A ground-state mean from energy bounds: a compass model on a graph of five sites and five bonds

Each site has a spin ½ with Pauli matrices X, Y, Z, and a string is a product of these. Enclose ⟨O⟩ in any ground state, for
  (a) H = −Z₁Z₂ − X₂X₃ − 2Y₂Y₄ − Z₃Z₄ − X₄X₅
    O = Y₂Y₄
  (b) H = X₁X₂ + 3Y₂Y₃ + Z₂Z₄ + 3X₃X₄ + Y₄Y₅
    O = −X₁X₂ − X₃X₄
  (c) H = X₁X₂ + Y₂Y₃ + Z₂Z₄ + X₃X₄ + Y₄Y₅
    O = −Y₂Y₃ − Y₄Y₅

Bounds are rounded outwards (lower ones down, upper ones up). Percentages come from the rounded numbers as printed.

(a) For an upper bound, take these blocks side by side (unnormalized, with Z = 1 on ↑):
  |↓⟩ on site 1, with ⟨Z₁⟩ = −1
  2|↑↑↑⟩ − |↑↑↓⟩ + 3|↑↓↑⟩ + 3|↓↑↑⟩ − 2|↓↑↓⟩ + 3|↓↓↑⟩ − 7|↓↓↓⟩ on sites 2, 3 and 4, with ⟨Z₂⟩ = −57/85, ⟨X₄⟩ = −58/85, ⟨X₂X₃⟩ = ⟨Y₂Y₄⟩ = 44/85, ⟨Z₃Z₄⟩ = 39/85
  |↑⟩ − |↓⟩ on site 5, with ⟨X₅⟩ = −1
A term's mean is the product of its parts' means in the blocks. This gives ⟨H⟩ = −(−1)·(−57/85) − 44/85 − 2·(44/85) − 39/85 − (−58/85)·(−1) = −286/85 ≤ −3.3647.

If K = H + λO has ⟨K⟩ ≥ L in every state, then in a ground state λ⟨O⟩ is at least L minus the trial energy.

For λ = 1, K = −Z₁Z₂ − X₂X₃ − Y₂Y₄ − Z₃Z₄ − X₄X₅. On any set of mutually anticommuting strings P, Σ⟨P⟩² ≤ 1, because the operator Σ⟨P⟩P has the mean Σ⟨P⟩² and squares to that same number. These inequalities can be added with weights. The weighted sets
  1 × {Z₁Z₂, X₂X₃, Y₂Y₄}
  1 × {Y₂Y₄, Z₃Z₄, X₄X₅}
add up to ⟨Z₁Z₂⟩² + ⟨X₂X₃⟩² + 2⟨Y₂Y₄⟩² + ⟨Z₃Z₄⟩² + ⟨X₄X₅⟩² ≤ 2. By Cauchy–Schwarz, with each squared coupling divided by its coefficient in that sum,
  ⟨K⟩² ≤ 2·(1 + 1 + 1/2 + 1 + 1) = 9,
so ⟨O⟩ ≥ (−√9 + 3.3647) ≥ 0.364.

For λ = −3/2, K = −Z₁Z₂ − X₂X₃ − (7/2)Y₂Y₄ − Z₃Z₄ − X₄X₅. The weighted sets
  1 × {Z₁Z₂, X₂X₃, Y₂Y₄}
  1 × {Y₂Y₄, Z₃Z₄, X₄X₅}
add up to ⟨Z₁Z₂⟩² + ⟨X₂X₃⟩² + 2⟨Y₂Y₄⟩² + ⟨Z₃Z₄⟩² + ⟨X₄X₅⟩² ≤ 2. By Cauchy–Schwarz,
  ⟨K⟩² ≤ 2·(1 + 1 + (49/4)/2 + 1 + 1) = 81/4,
so ⟨O⟩ ≤ (√(81/4) − 3.3647)/(3/2) ≤ 0.757.

Hence 0.364 ≤ ⟨O⟩ ≤ 0.757, which is 20% of [−1, 1]. Numerically (uncertified) ⟨O⟩ ≈ 0.591.

(b) For an upper bound, take these blocks side by side:
  |↑⟩ − |↓⟩ on site 1, with ⟨X₁⟩ = −1
  (1 − 5i)|↑↑↑⟩ − 7|↑↑↓⟩ + (4 + 2i)|↑↓↑⟩ + (3 + 2i)|↑↓↓⟩ + (−1 − 5i)|↓↑↑⟩ + (−5 + i)|↓↑↓⟩ + (4 − 4i)|↓↓↑⟩ + (−3 + 2i)|↓↓↓⟩ on sites 2, 3 and 4, with ⟨X₂⟩ = 124/205, ⟨Y₄⟩ = −126/205, ⟨Y₂Y₃⟩ = −144/205, ⟨Z₂Z₄⟩ = −7/41, ⟨X₃X₄⟩ = −132/205
  |↑⟩ + i|↓⟩ on site 5, with ⟨Y₅⟩ = 1
This gives ⟨H⟩ = (−1)·(124/205) + 3·(−144/205) − 7/41 + 3·(−132/205) − 126/205 = −1113/205 ≤ −5.4292.

For λ = 1, K = 3Y₂Y₃ + Z₂Z₄ + 2X₃X₄ + Y₄Y₅. The weighted sets
  3 × {Y₂Y₃, Z₂Z₄, X₃X₄}
  1 × {Z₂Z₄, X₃X₄, Y₄Y₅}
add up to 3⟨Y₂Y₃⟩² + 4⟨Z₂Z₄⟩² + 4⟨X₃X₄⟩² + ⟨Y₄Y₅⟩² ≤ 4. By Cauchy–Schwarz,
  ⟨K⟩² ≤ 4·(9/3 + 1/4 + 4/4 + 1) = 21,
so ⟨O⟩ ≥ (−√21 + 5.4292) ≥ 0.846.

For λ = −2, K = 3X₁X₂ + 3Y₂Y₃ + Z₂Z₄ + 5X₃X₄ + Y₄Y₅. The weighted sets
  3 × {X₁X₂, Y₂Y₃, Z₂Z₄}
  3 × {Y₂Y₃, Z₂Z₄, X₃X₄}
  2 × {Z₂Z₄, X₃X₄, Y₄Y₅}
add up to 3⟨X₁X₂⟩² + 6⟨Y₂Y₃⟩² + 8⟨Z₂Z₄⟩² + 5⟨X₃X₄⟩² + 2⟨Y₄Y₅⟩² ≤ 8. By Cauchy–Schwarz,
  ⟨K⟩² ≤ 8·(9/3 + 9/6 + 1/8 + 25/5 + 1/2) = 81,
so ⟨O⟩ ≤ (√81 − 5.4292)/2 ≤ 1.786.

Hence 0.846 ≤ ⟨O⟩ ≤ 1.786, which is 24% of [−2, 2]. Numerically ⟨O⟩ ≈ 1.281.

(c) For an upper bound, take these blocks side by side:
  |↑⟩ + |↓⟩ on site 1, with ⟨X₁⟩ = 1
  |↑↑↑⟩ + (−1 − 2i)|↑↑↓⟩ + (1 + 4i)|↑↓↑⟩ − 6|↑↓↓⟩ + (−2 − 4i)|↓↑↑⟩ + (3 + i)|↓↑↓⟩ + (−2 − 4i)|↓↓↑⟩ + 3|↓↓↓⟩ on sites 2, 3 and 4, with ⟨X₂⟩ = −43/59, ⟨Y₄⟩ = 44/59, ⟨Y₂Y₃⟩ = ⟨X₃X₄⟩ = −31/59, ⟨Z₂Z₄⟩ = −22/59
  |↑⟩ − i|↓⟩ on site 5, with ⟨Y₅⟩ = −1
This gives ⟨H⟩ = −43/59 − 31/59 − 22/59 − 31/59 + (44/59)·(−1) = −171/59 ≤ −2.8983.

For λ = 1/2, K = X₁X₂ + (1/2)Y₂Y₃ + Z₂Z₄ + X₃X₄ + (1/2)Y₄Y₅. The weighted sets
  1 × {X₁X₂, Y₂Y₃, Z₂Z₄}
  1 × {Z₂Z₄, X₃X₄, Y₄Y₅}
add up to ⟨X₁X₂⟩² + ⟨Y₂Y₃⟩² + 2⟨Z₂Z₄⟩² + ⟨X₃X₄⟩² + ⟨Y₄Y₅⟩² ≤ 2. By Cauchy–Schwarz,
  ⟨K⟩² ≤ 2·(1 + (1/4)/1 + 1/2 + 1 + (1/4)/1) = 6,
so ⟨O⟩ ≥ (−√6 + 2.8983)/(1/2) ≥ 0.897.

For λ = −1, K = X₁X₂ + 2Y₂Y₃ + Z₂Z₄ + X₃X₄ + 2Y₄Y₅. The weighted sets
  1 × {X₁X₂, Y₂Y₃, Z₂Z₄}
  1 × {Z₂Z₄, X₃X₄, Y₄Y₅}
add up to ⟨X₁X₂⟩² + ⟨Y₂Y₃⟩² + 2⟨Z₂Z₄⟩² + ⟨X₃X₄⟩² + ⟨Y₄Y₅⟩² ≤ 2. By Cauchy–Schwarz,
  ⟨K⟩² ≤ 2·(1 + 4 + 1/2 + 1 + 4) = 21,
so ⟨O⟩ ≤ (√21 − 2.8983) ≤ 1.685.

Hence 0.897 ≤ ⟨O⟩ ≤ 1.685, which is 20% of [−2, 2]. Numerically ⟨O⟩ ≈ 1.283.